Be³⁺ in a three-quarter ball with a harmonic potential: Temple and Lehmann bounds

In atomic units, H = −½∇² − 4/r + ½r² acts in the 3D continuum region r < 1.5, 0 < φ < 3π/2, with ψ = 0 at r = 1.5 and ψ = 0 on the flat part of the boundary. The wave function is regular at r = 0. Enclose E, the second level with the angular factor (sin θ)^(2/3) sin(2φ/3). Levels are counted within that sector.

Bounds, including intermediate ones, are rounded outwards (lower ones down, upper ones up). Gaps and percentages come from the printed numbers.

If E < ρ ≤ E₃, the third level, then (H − E)(H − ρ) ≥ 0. That gives Temple's E ≥ ⟨H⟩ − variance/(ρ − ⟨H⟩) whenever ⟨H⟩ < ρ. The term ½r² is at least 0. Removing the wall at r = 1.5 lowers every level, to the Coulomb level n = 2/3 + 3 = 11/3, so E₃ ≥ −4²/(2·(11/3)²) ≥ −0.5951. A share 0.35 of the kinetic energy holds −4/r above its level n = 5/3, −2.88/0.35. The other 0.65 sees the empty cavity, whose third level exceeds 24.12, so E₃ ≥ 0.65·24.12 − 2.88/0.35 ≥ 7.449. The tangent 4/r ≤ (5/9)/r² + 36/5 turns the empty cavity's Bessel order 7/6 into 1/2. That function's third positive zero exceeds 9.424, so E₃ ≥ 9.424²/4.5 − 36/5 ≥ 12.53. Rounding down, take ρ = 12.

The angular factor is an eigenfunction of the angular Laplacian with eigenvalue −10/9. Put r = 1.5x and write the radial function as r^(2/3) f(x). On 0 < x < 1,
  Hf = [−48x f″ − 160f′ − (576 − 243x³)f]/(216x).
The measure is x^(10/3) dx, and f needs f(1) = 0. The first three basis functions are
  f₁ = 1 − x,  Hf₁ = −(52/27)/x + 8/3 + (9/8)x² − (9/8)x³
  f₂ = x − x²,  Hf₂ = −(20/27)/x − 20/27 + (8/3)x + (9/8)x³ − (9/8)x⁴
  f₃ = x² − x³,  Hf₃ = −52/27 + (8/9)x + (8/3)x² + (9/8)x⁴ − (9/8)x⁵
i, j | ⟨fᵢ, fⱼ⟩ | ⟨fᵢ, Hfⱼ⟩ | ⟨Hfᵢ, Hfⱼ⟩
1, 1 | 27/1976 | −19783/1630200 | ≈0.153243916
1, 2 | 27/3344 | −1549/3511200 | ≈0.150336954
2, 2 | 27/5225 | 4411093/707506800 | ≈0.177119068
1, 3 | 27/5225 | 174061/54423600 | ≈0.149952511
2, 3 | 27/7700 | 761203/97389600 | ≈0.197161954
3, 3 | 27/10850 | ≈0.00892163640 | ≈0.234044076

The 2×2 secular equation ε² − 5.46642ε − 14.0058 ≈ 0 has roots −1.9010 and 7.3675 (rounded up), so E ≤ 7.3675. Lehmann's vector, which maximizes the Temple bound, is near
  f = f₁ + f₂ = 1 − x²,
  Hf = −(8/3)/x + 52/27 + (8/3)x + (9/8)x² − (9/8)x⁴,
with ⟨H⟩ = −5356/27621 ≈ −0.194 and variance 18.00. Subtracting 18.00/12.19 ≈ 1.477 gives E ≥ −1.68.
The 3×3 secular equation ε³ − 25.3340ε² + 56.0158ε + 237.002 ≈ 0 has roots −2.0907, 5.0710 and 22.354 (rounded up), so E ≤ 5.0710. Lehmann's vector is near
  f = 9f₁ − 26f₂ + 15f₃ = 9 − 35x + 41x² − 15x³,
  Hf = (52/27)/x + 388/27 − 56x + (401/8)x² − (315/8)x³ + (369/8)x⁴ − (135/8)x⁵,
with ⟨H⟩ ≈ 5.141 and variance 1.345. Subtracting 1.345/6.859 ≈ 0.196 gives E ≥ 4.945.

More polynomials close the gap, which is given relative to Δ = E₃ − E ≈ 11.6:
functions | Ritz upper | Temple with Ritz's vector | Lehmann lower | gap/Δ | seconds
2 | 7.4 | −10.4 | −1.7 | 0.78 | 0.002
3 | 5.08 | 4.63 | 4.95 | 0.011 | 0.004
4 | 5.056 | 4.908 | 4.974 | 0.0071 | 0.005
5 | 5.0450 | 5.0337 | 5.0410 | 3.4e-4 | 0.005
7 | 5.044603 | 5.044561 | 5.044585 | 1.6e-6 | 0.008
9 | 5.044601490 | 5.044601442 | 5.044601471 | 1.6e-9 | 0.01

The lower bound that each floor gives, with three functions (the last is min Hψ/ψ for a polynomial with two nodes):
floor | ρ | Lehmann
free atom | −0.5951 | no bound
shared kinetic energy | 7.449 | 4.630
inverse-square tangent | 12.53 | 4.965
local energy | 16.6 | 5.024
At ρ = 12, raising the lower bound from 4.95 to 5.044601471 closes 73% of the 3-function gap.

Local-energy bounds on the same level with ∂ψ/∂r = −σψ at r = 1.5:
σ | lower | upper
0 | 0.615 | 0.616
0.7 | 1.269 | 1.270
7 | 3.746 | 3.747
∞ (ψ = 0) | 5.044 | 5.045